An angle-dependent inverse-square term in three dimensions

(a) In polar coordinates in three dimensions, let K = −∇² − 4/r + V(θ)/r² with V = 2 − cos θ − 2 cos²θ (ħ²/2m = 1). Decide whether K is bounded below on states with L_z = 1, and if so enclose its lowest energy E₀ there.
(b) As in (a), with V = 2 − 6 cos θ − 2 cos²θ.
(c) As in (a), with V = 2 − 16 cos θ − 2 cos²θ.

Bounds are rounded outwards (lower ones down, upper ones up). Gaps and percentages come from the rounded numbers as printed.

(a) Let Λ be the lowest level with L_z = 1 of the angular operator H = L² + V. The radial problem has Λ/r², so by Hardy's inequality K is bounded below in this sector if Λ > −1/4, and not if Λ < −1/4. Writing ψ = f(θ) sin θ e^(iϕ) turns H into −Δ + V on f, where Δf = f″ + 3f′ cot θ, with weight sin³θ, and V gains the constant 2. With c = cos θ ∈ [−1, 1] and the constant 2 included, V = −2c² − c + 4.

For real W(θ), integrating ‖f′ + Wf‖² by parts gives H = A†A + U, with A = d/dθ + W and U = V + div W − W², where div W = W′ + 3W cot θ. As A†A ≥ 0, Λ ≥ inf U, and a number lies under U if the difference can be written with no negative term. With W = (bc + a) sin θ, U = b²c⁴ + 2abc³ + (a² − b² + 5b − 2)c² + (−2ab + 4a − 1)c − a² − b + 4, and inf U is largest near a = 0.287 and b = 0.409. For W = (5c/12 + 7/24) sin θ,
  div W = 25c²/12 + 7c/6 − 5/12 and W² = −25c⁴/144 − 35c³/144 + 17c²/192 + 35c/144 + 49/576
  U = 25c⁴/144 + 35c³/144 − c²/192 − 11c/144 + 2015/576
  U − 87/25 = (25/144)(c² + 7c/10 − 3/10)² + (1/72)(c − 1/8)² + 31/12800 ≥ 0
so Λ ≥ 87/25 = 3.48.

Take f = 1 + c/3 + c²/4, so that f′ = (−c/2 − 1/3) sin θ. Averaging over the normalized measure, ⟨cⁿ⁺²⟩/⟨cⁿ⟩ = (n + 1)/(n + 5) and odd moments vanish, so ⟨c²⟩ = 1/5, ⟨c⁴⟩ = 3/35 and ⟨c⁶⟩ = 1/21. Then
  norm = ⟨c⁴/16 + c³/6 + 11c²/18 + 2c/3 + 1⟩ = 3/560 + 11/90 + 1 = 5683/5040
  kinetic = ⟨−c⁴/4 − c³/3 + 5c²/36 + c/3 + 1/9⟩ = −3/140 + 1/36 + 1/9 = 37/315
  potential = ⟨−c⁶/8 − 19c⁵/48 − 41c⁴/36 − 23c³/18 − 2c²/9 + 5c/3 + 4⟩ = −1/168 − 41/420 − 2/45 + 4 = 9707/2520
and Λ ≤ (37/315 + 9707/2520)/(5683/5040) = 20006/5683 < 3.5204.

So K is bounded below in this sector. Its Friedrichs extension has E₀ = −16/(1 + 2√(Λ + 1/4))², which increases with Λ: E₀ ≥ −16/(1 + 2√(373/100))² > −0.6767 and E₀ ≤ −16/(1 + 2√(85707/22732))² < −0.6709.

So −0.6767 ≤ E₀ ≤ −0.6709, a gap of 0.86% of the binding energy. Numerically (uncertified) E₀ ≈ −0.67104. On the same scale the lower bound misses it by 0.84%, and the upper by 0.021%.

(b) With c = cos θ ∈ [−1, 1] and the constant 2 included, V = −2c² − 6c + 4.

With W = a sin θ, U = (a² − 2)c² + (4a − 6)c + 4 − a², and inf U is largest near a = 1.46. For W = (22/15) sin θ,
  div W = 88c/15 and W² = 484/225 − 484c²/225
  U = 34c²/225 − 2c/15 + 416/225
  U − 1637/900 = 34c²/225 − 2c/15 + 3/100 = (4/27)(c − 9/20)² + 2c²/675 ≥ 0
so Λ ≥ 1637/900 > 1.8188.

Take f = 1 + 3c/2 + c², so that f′ = (−2c − 3/2) sin θ. Averaging over the normalized measure, ⟨cⁿ⁺²⟩/⟨cⁿ⟩ = (n + 1)/(n + 5) and odd moments vanish, so ⟨c²⟩ = 1/5, ⟨c⁴⟩ = 3/35 and ⟨c⁶⟩ = 1/21. Then
  norm = ⟨c⁴ + 3c³ + 17c²/4 + 3c + 1⟩ = 3/35 + 17/20 + 1 = 271/140
  kinetic = ⟨−4c⁴ − 6c³ + 7c²/4 + 6c + 9/4⟩ = −12/35 + 7/20 + 9/4 = 79/35
  potential = ⟨−2c⁶ − 12c⁵ − 45c⁴/2 − 39c³/2 − 3c² + 6c + 4⟩ = −2/21 − 27/14 − 3/5 + 4 = 289/210
and Λ ≤ (79/35 + 289/210)/(271/140) = 1526/813 < 1.8770.

So K is bounded below in this sector. Its Friedrichs extension has E₀ = −16/(1 + 2√(Λ + 1/4))², which increases with Λ: E₀ ≥ −16/(1 + 2√(931/450))² > −1.0647 and E₀ ≤ −16/(1 + 2√(6917/3252))² < −1.0429.

So −1.0647 ≤ E₀ ≤ −1.0429, a gap of 2.1% of the binding energy. Numerically (uncertified) E₀ ≈ −1.05793. On the same scale the lower bound misses it by 0.64%, and the upper by 1.4%.

(c) With c = cos θ ∈ [−1, 1] and the constant 2 included, V = −2c² − 16c + 4.

With W = (bc + a) sin θ, U = b²c⁴ + 2abc³ + (a² − b² + 5b − 2)c² + (−2ab + 4a − 16)c − a² − b + 4, and inf U is largest near a = 2.83 and b = −0.374. For W = (71/25 − 19c/50) sin θ,
  div W = −19c²/10 + 284c/25 + 19/50 and W² = −361c⁴/2500 + 1349c³/625 − 19803c²/2500 − 1349c/625 + 5041/625
  U = 361c⁴/2500 − 1349c³/625 + 10053c²/2500 − 1551c/625 − 4607/1250
  U + 2091/500 = (c − 1/2)²[(1 − c)(2337/1250 − 361c/2500) + 7/2000] + (49/500)(c − 15/28)² ≥ 0
so Λ ≥ −2091/500 = −4.182.

Take f = 1 + 4c + 4c², so that f′ = (−8c − 4) sin θ. Averaging over the normalized measure, ⟨cⁿ⁺²⟩/⟨cⁿ⟩ = (n + 1)/(n + 5) and odd moments vanish, so ⟨c²⟩ = 1/5, ⟨c⁴⟩ = 3/35 and ⟨c⁶⟩ = 1/21. Then
  norm = ⟨16c⁴ + 32c³ + 24c² + 8c + 1⟩ = 48/35 + 24/5 + 1 = 251/35
  kinetic = ⟨−64c⁴ − 64c³ + 48c² + 64c + 16⟩ = −192/35 + 48/5 + 16 = 704/35
  potential = ⟨−32c⁶ − 320c⁵ − 496c⁴ − 272c³ − 34c² + 16c + 4⟩ = −32/21 − 1488/35 − 34/5 + 4 = −4918/105
and Λ ≤ (704/35 − 4918/105)/(251/35) = −2806/753 < −3.726.

So −4.182 ≤ Λ ≤ −3.726, a gap of 12% of Λ's distance from the Hardy limit (3.88). Numerically (uncertified) Λ ≈ −4.1347. On the same scale the lower bound misses it by 1.2%, and the upper by 11%. As Λ < −1/4, K is unbounded below: shrinking a state sends its energy to −∞.